Five spin-polarized electrons in a three-dimensional parabolic dot

N = 5 spin-polarized electrons have H = Σ½(pᵢ² + rᵢ²) + ΣV(rᵢⱼ) on ℝ³, in oscillator units, with V = 0.25/r for each of ten pair distances r. This is Hooke's atom with ω = 16 in atomic units. E is the ground-state energy.

Bounds are rounded outwards (lower ones down, upper ones up), and the constants in the tangent bound in the safe direction. Gaps come from the printed numbers.

Filling shells gives 1 × 1.5 + 3 × 2.5 + 1 × 3.5 = 12.5 for V = 0, of which 11 is internal. Keeping fractions x of the internal kinetic energy and y of the trap leaves 11√(xy).

Tangent: convexity in r² gives 1/r ≥ 3/(2 × 2.4) − r²/(2 × 2.4³). Over 10 pairs that uses 5 × 0.25/2.4³ ≤ 0.09043 of the trap, so E ≥ 1.5 + 11√0.90957 + 3.75/2.4, at least 13.55.

Pairs: give them 0.02 of the kinetic energy and 0.12 of the trap, as 0.04p²/5 + 0.12r²/10 + 0.25/r each. Its levels are certified to be at least 0.1924 in odd states. So E ≥ 1.5 + 11√(0.98 × 0.88) + 10 × 0.1924 ≥ 13.63. Giving them everything, as Hall and Post do, yields 12.80.

Onsager: centre a countercharge 5 on the centre of mass, ρ = 0, filling a ball of radius 2.4. Its potential is at least 7.5(1 − ρ²/17.28)/2.4, and its self-energy is 15/2.4. Spreading each electron in a ball of radius 2.4/∛5 costs at most 0.9∛5/2.4. As field energy is positive, ΣV + 0.09042 × ½Σρᵢ² ≥ 0.25 × (9.375 − 3.206) up to rounding, so E ≥ 1.5 + 11√0.90958 + 1.542, at least 13.53.

From above, average the C(6, 1) determinants of least quanta at internal frequency Ω. By relative quanta q, with 1/r in units of √(Ω/2π):
q | pairs | ⟨1/r⟩ | product
1 | 35/4 | 4/3 | 11.6667
3 | 5/4 | 1 | 1.2500
The sum is 12.9167, so the energy is 1.5 + 5.5(Ω + 1/Ω) + 1.2883√Ω, and Ω = 0.94 gives E ≤ 13.78.

Relative to the shift 13.78 − 12.5, the gaps are 18% for the tangent, 12% for pairs and 20% for Onsager, so 13.63 ≤ E ≤ 13.78.

For other N:
N | free | tangent point | tangent bound | radius | Onsager | Ω | upper
2 | 4 | 2.25 | 4.11 | 2.4 | 4.09 | 0.97 | 4.14
4 | 9 | 2.3 | 9.66 | 2.3 | 9.62 | 0.95 | 9.79
6 | 16 | 2.45 | 17.53 | 2.45 | 17.54 | 0.94 | 17.87
10 | 30 | 2.6 | 34.38 | 2.55 | 34.68 | 0.91 | 35.36